Three qubits on a triangle with YY coupling, and one mode with transverse coupling

With Pauli matrices X, Y, Z and an untruncated oscillator a, in units of a's quantum,
H = 0.5(Z₁ + Z₂) + Z₃ − 0.5(Y₁Y₂ + Y₁Y₃ + Y₂Y₃) + a†a + 0.4(X₁ + X₂ + X₃)(a + a†).
Bound the ground energy E from below, by sums of squares and by constraints on the ground state's moments.

Bounds are rounded outwards (lower ones down, upper ones up). Gaps and percentages come from the printed numbers, unless stated otherwise.

H is real and commutes with Z₁Z₂Z₃(−1)^(a†a) and the relabelling (2 → 1, 1 → 2). A Ritz state with up to 12 quanta gives E ≤ −2.56002059, which is S ≈ 0.181 below the uncoupled level at −2.379. Dropping the square A†A with A = 0.4(X₁ + X₂ + X₃) + a leaves −0.48 + 0.5(Z₁ + Z₂) + Z₃ − 0.32(X₁X₂ + X₁X₃ + X₂X₃) − 0.5(Y₁Y₂ + Y₁Y₃ + Y₂Y₃), so E ≥ −2.8856, a gap of 1.8 S.

Any other squares A†A may be dropped too, if what remains acts on the qubits alone. Letting A combine a, a† and qubit operators of the same symmetry gives −2.5803, closing 94% of that gap. Further terms in A, the best pair first, with the runners-up in brackets:
Z₁Z₂a and Z₁Z₂a†: −2.56049, 99.9% closed (in their place, the pair with Z₁Z₂Z₃a would reach about −2.56296 and that with Z₃a −2.56789).

Pruned and rounded, such a certificate is H = R + Σ Qᵢⱼvᵢ†vⱼ, with Q positive semidefinite and given by its lower triangle:
v = (X₁ + X₂, X₃, iY₃, X₁Z₂ + Z₁X₂, i(Y₁Z₂ + Z₁Y₂), Z₁Z₂X₃, a, a†, Z₁Z₂a, Z₁Z₂a†),
Q = [0.129; 0.162, 0.254; −0.087, −0.19, 0.201; 0.011, 0.048, −0.067, 0.028; −0.051, −0.111, 0.116, −0.039, 0.07; 0.026, 0.021, 0.005, −0.007, 0.003, 0.011; 0.315, 0.327, −0.079, −0.029, −0.046, 0.087, 0.923; 0.019, 0.061, −0.079, 0.029, −0.046, −0.007, −0.018, 0.036; −0.01, −0.04, 0.056, −0.022, 0.033, 0.006, 0.025, −0.025, 0.021; −0.01, −0.04, 0.056, −0.022, 0.033, 0.006, 0.025, −0.025, 0.018, 0.02].
Expanding reproduces H's terms with oscillators, for example:
X₁a: 0.315 + 0.019 + 0.033 + 0.033 = 0.4
X₃a: 0.327 + 0.061 + 0.006 + 0.006 = 0.4
a†a: 0.923 + 0.036 + 0.021 + 0.02 = 1
iY₁a: 0.022 − 0.022 = 0
iY₃a: 0.079 − 0.079 = 0
X₁Z₂a: −0.029 + 0.029 = 0
iY₁Z₂a: 0.01 − 0.01 + 0.046 − 0.046 = 0
Z₁Z₂X₃a: −0.04 − 0.04 + 0.087 − 0.007 = 0
iZ₁Z₂Y₃a: −0.056 + 0.056 = 0
a²: −0.018 + 0.018 = 0
What remains is R = −0.976 + 0.4(Z₁ + Z₂) + 0.62Z₃ − 0.398X₁X₂ − 0.352Y₁Y₂ − 0.196Z₁Z₂ − 0.33(X₁X₃ + X₂X₃) − 0.5(Y₁Y₃ + Y₂Y₃) − 0.096(X₁Z₂X₃ + Z₁X₂X₃) − 0.232(Y₁Z₂Y₃ + Z₁Y₂Y₃) + 0.01Z₁Z₂Z₃, whose lowest eigenvalue gives E ≥ −2.604. This short version closes 86% of the first gap.

Allowing every A that is linear in the oscillator is the same as minimizing ⟨H⟩ over moments of degree 2 with all ⟨A†A⟩ ≥ 0, and gives −2.560048. An eigenstate also has ⟨[H, O]⟩ = 0, which that optimum violates. Of the most violated cases, these four gain most, with shares from unrounded bounds:
[H, X₁Z₃a] = −0.4Z₃ − 0.4iX₁Y₃ − 0.4X₁X₂Z₃ − X₁Z₃a + iY₁Z₃a − i(X₁Y₂X₃a − Z₁Y₂Z₃a) − 0.8i(X₁Y₃a² + X₁Y₃a†a) has the mean −6.5e-4. Imposed alone, it closes 1.1% of what is left.
[H, Z₁Z₂X₃a] = −0.4Z₁Z₂ − 0.4i(Y₁Z₂X₃ + Z₁Y₂X₃) − Z₁Z₂X₃a + 2iZ₁Z₂Y₃a − 0.8i(Y₁Z₂X₃a² + Y₁Z₂X₃a†a + Z₁Y₂X₃a² + Z₁Y₂X₃a†a) has the mean 7.9e-4. Imposed alone, it closes under 1% of what is left.
[H, Z₁X₃a] = −0.4Z₁ − 0.4iY₁X₃ − 0.4Z₁X₂X₃ − Z₁X₃a + 2iZ₁Y₃a − i(X₁Y₂X₃a − Z₁Y₂Z₃a) − 0.8i(Y₁X₃a² + Y₁X₃a†a) has the mean 5.8e-4. Imposed alone, it closes under 1% of what is left.
[H, X₁Z₂Z₃a] = −0.4Z₂Z₃ − 0.4i(X₁Y₂Z₃ + X₁Z₂Y₃) − X₁Z₂Z₃a + iY₁Z₂Z₃a − 0.8i(X₁Y₂Z₃a² + X₁Y₂Z₃a†a + X₁Z₂Y₃a² + X₁Z₂Y₃a†a) has the mean −4.5e-4. Imposed alone, it closes under 1% of what is left.
A ground state has ⟨O†[H, O]⟩ ≥ 0 as well, since O cannot lower its energy. One case limits the fourth moment:
O = a²: ⟨0.8(X₁a†²a + X₂a†²a + X₃a†²a) + 2a†²a²⟩ ≤ 0.

In the table O runs over the products whose commutator fits the degree, and ⟨Oᵢ†[H, Oⱼ]⟩ is a positive matrix. A row keeps the bound from a subset of its constraints if that came out higher.
constraints | moments | lower bound | gap/S | time
degree 2: squares | 67 | −2.560048 | 1.5e-4 | 20 ms
and [H, O] | 67 | −2.56002086 | 1.5e-6 | 30 ms
and O†[H, O] | 67 | −2.56002086* | 1.5e-6 | 0.2 s
degree 4: squares alone | 161 | −2.560048 | 1.5e-4 | 0.1 s
and O†[H, O] for O = a² | 161 | −2.5600258 | 2.9e-5 | 0.1 s
and [H, O] | 161 | −2.56002069 | 5.5e-7 | 0.1 s
and O†[H, O] | 161 | −2.56002069* | 5.5e-7 | 3 s
*Proved, but the solver was too inaccurate to tell whether these constraints give more.
Squares of degree 4 alone gain nothing, as their quartic terms cannot cancel. The solver's residuals are bounded with the ground state's ‖aᵏψ‖ ≤ 1.2ᵏ, which follows from taking those powers for O. Maximizing ⟨H⟩ under the last row's constraints gives E ≤ −2.5579 with no trial state.

With ⟨H⟩ held below the Ritz bound, the sixth row encloses these moments of the equal mixture of ground states:
moment | first row's optimum (uncertified) | proved
⟨Z₁⟩ | −0.755 | [−0.7552, −0.7551]
⟨Z₃⟩ | −0.840 | [−0.8406, −0.8405]
⟨Y₁Y₂⟩ | 0.408 | [0.4078, 0.4079]
⟨Y₁Y₃⟩ | 0.351 | [0.3510, 0.3511]
⟨X₁a⟩ | −0.343 | [−0.3427, −0.3426]
⟨X₃a⟩ | −0.259 | [−0.2589, −0.2588]
⟨a²⟩ | 0.378 | [0.3776, 0.3777]
⟨a†a⟩ | 0.346 | [0.3458, 0.3459]